Ground-state bootstrap of three coupled Kerr oscillators with one-photon driving

Bosonic modes a, b and c have, with no cut-off on the number of quanta,
  H = a†²a² + 2a†a − (a† + a) + b†²b² + 2b†b − (b† + b) + c†²c² + 2c†c − (c† + c) − 0.25(a†b + b†a) − 0.25(a†c + c†a).
Bound its lowest eigenvalue E₀ on both sides.

Bounds, including derived ones, are rounded outwards (lower ones down, upper ones up). Widths come from the printed numbers.

Means are taken in a ground state, averaged over (b, c) → (c, b) and complex conjugation, so they are real. The equations of motion are
  [a, H] = 2a†a² + 2a − 0.25b − 0.25c − 1
  [b, H] = 2b†b² − 0.25a + 2b − 1
  [c, H] = 2c†c² − 0.25a + 2c − 1
Stationarity, ⟨[O, H]⟩ = 0, gives
  O = a: 2⟨a†a²⟩ + 2⟨a⟩ − 0.25⟨b⟩ − 0.25⟨c⟩ − 1 = 0
  O = b: 2⟨b†b²⟩ − 0.25⟨a⟩ + 2⟨b⟩ − 1 = 0
  O = a²: 4⟨a†a³⟩ + 6⟨a²⟩ − 0.5⟨ab⟩ − 0.5⟨ac⟩ − 2⟨a⟩ = 0
  O = a†b: −2⟨a†b†a²⟩ + 2⟨b†²ab⟩ − 0.25⟨a†a⟩ + 0.25⟨b†b⟩ + 0.25⟨c†b⟩ − ⟨a⟩ + ⟨b⟩ = 0
  O = ab: 2⟨a†a²b⟩ + 2⟨b†ab²⟩ − 0.25⟨a²⟩ + 4⟨ab⟩ − 0.25⟨b²⟩ − 0.25⟨bc⟩ − ⟨a⟩ − ⟨b⟩ = 0
No operator lowers the ground energy, so ⟨O†[H, O]⟩ ≥ 0:
  O = a: −2⟨a†²a²⟩ − 2⟨a†a⟩ + 0.25⟨b†a⟩ + 0.25⟨c†a⟩ + ⟨a⟩ ≥ 0
  O = a†: 2⟨a†²a²⟩ + 6⟨a†a⟩ − 0.25⟨b†a⟩ − 0.25⟨c†a⟩ − ⟨a⟩ + 2 ≥ 0
  O = b: −2⟨b†²b²⟩ + 0.25⟨b†a⟩ − 2⟨b†b⟩ + ⟨b⟩ ≥ 0
  O = b†: 2⟨b†²b²⟩ − 0.25⟨b†a⟩ + 6⟨b†b⟩ − ⟨b⟩ + 2 ≥ 0
  O = a†a: 0.25⟨b†a⟩ + 0.25⟨c†a⟩ + ⟨a⟩ ≥ 0
  O = a†b: 2⟨a†²b†a²b⟩ − 2⟨a†b†²ab²⟩ + 0.25⟨a†b†a²⟩ + 4⟨a†b†ab⟩ − 0.25⟨b†²ab⟩ − 0.25⟨b†c†ab⟩ − 2⟨b†²b²⟩ + ⟨a†ab⟩ − ⟨b†ab⟩ + 0.25⟨b†a⟩ + ⟨b⟩ ≥ 0

By themselves, squares O†O with O above degree 2 add nothing, since their leading terms can't cancel. They count in the rows that impose both ⟨O†O⟩ ≥ 0 and ⟨O†[H, O]⟩ ≥ 0. The table has the least and greatest ⟨H⟩ that the constraints allow, for all O up to a degree, from exactly checked semidefinite duals. The width between them is relative to 0.0471, the best upper bound's gain over the best coherent state, whose energy is about −1.5717.

constraints | free moments | lower | upper | width | seconds
squares only | 64 | −1.61875269 | none | — | 0.1
both, degree 2 | 110 | −1.61875269 | −1.6172 | 0.033 | 0.6
both, degree 3 | 410 | −1.6187519995 | −1.6187519994 | 2.1×10⁻⁹ | 41

A trial state with 18 oscillator states a mode gives E₀ ≤ −1.6187519994.

With ⟨H⟩ at most the trial state's energy, the constraints bound other means, beside uncertified values.

mean of | certified at degree 3 | an optimum with squares only
a†a | [0.27367, 0.27368] | 0.27
b†b | [0.23713, 0.23714] | 0.24
a†²a² | [0.03938, 0.03939] | 0.039
a† + a | [1.03415, 1.03416] | 1.03
a†² + a² | [0.38538, 0.38539] | 0.39
a†b + b†a | [0.50042, 0.50043] | 0.50
a†b† + ab | [0.48508, 0.48509] | 0.49
a†b†ab | [0.06180, 0.06181] | 0.062

The best coherent state, rounded to a = 0.5, b = 0.5 and c = 0.5, gives E₀ ≤ −1.5625. The ratio ⟨a†²a²⟩/⟨a†a⟩² is in [0.5257, 0.5260], so the number distribution is narrower than Poisson's. The variance of a + a† is in [0.8632, 0.8633], below the vacuum's 1. The covariance of a†a and b†b is negative, in [−0.003101, −0.003085].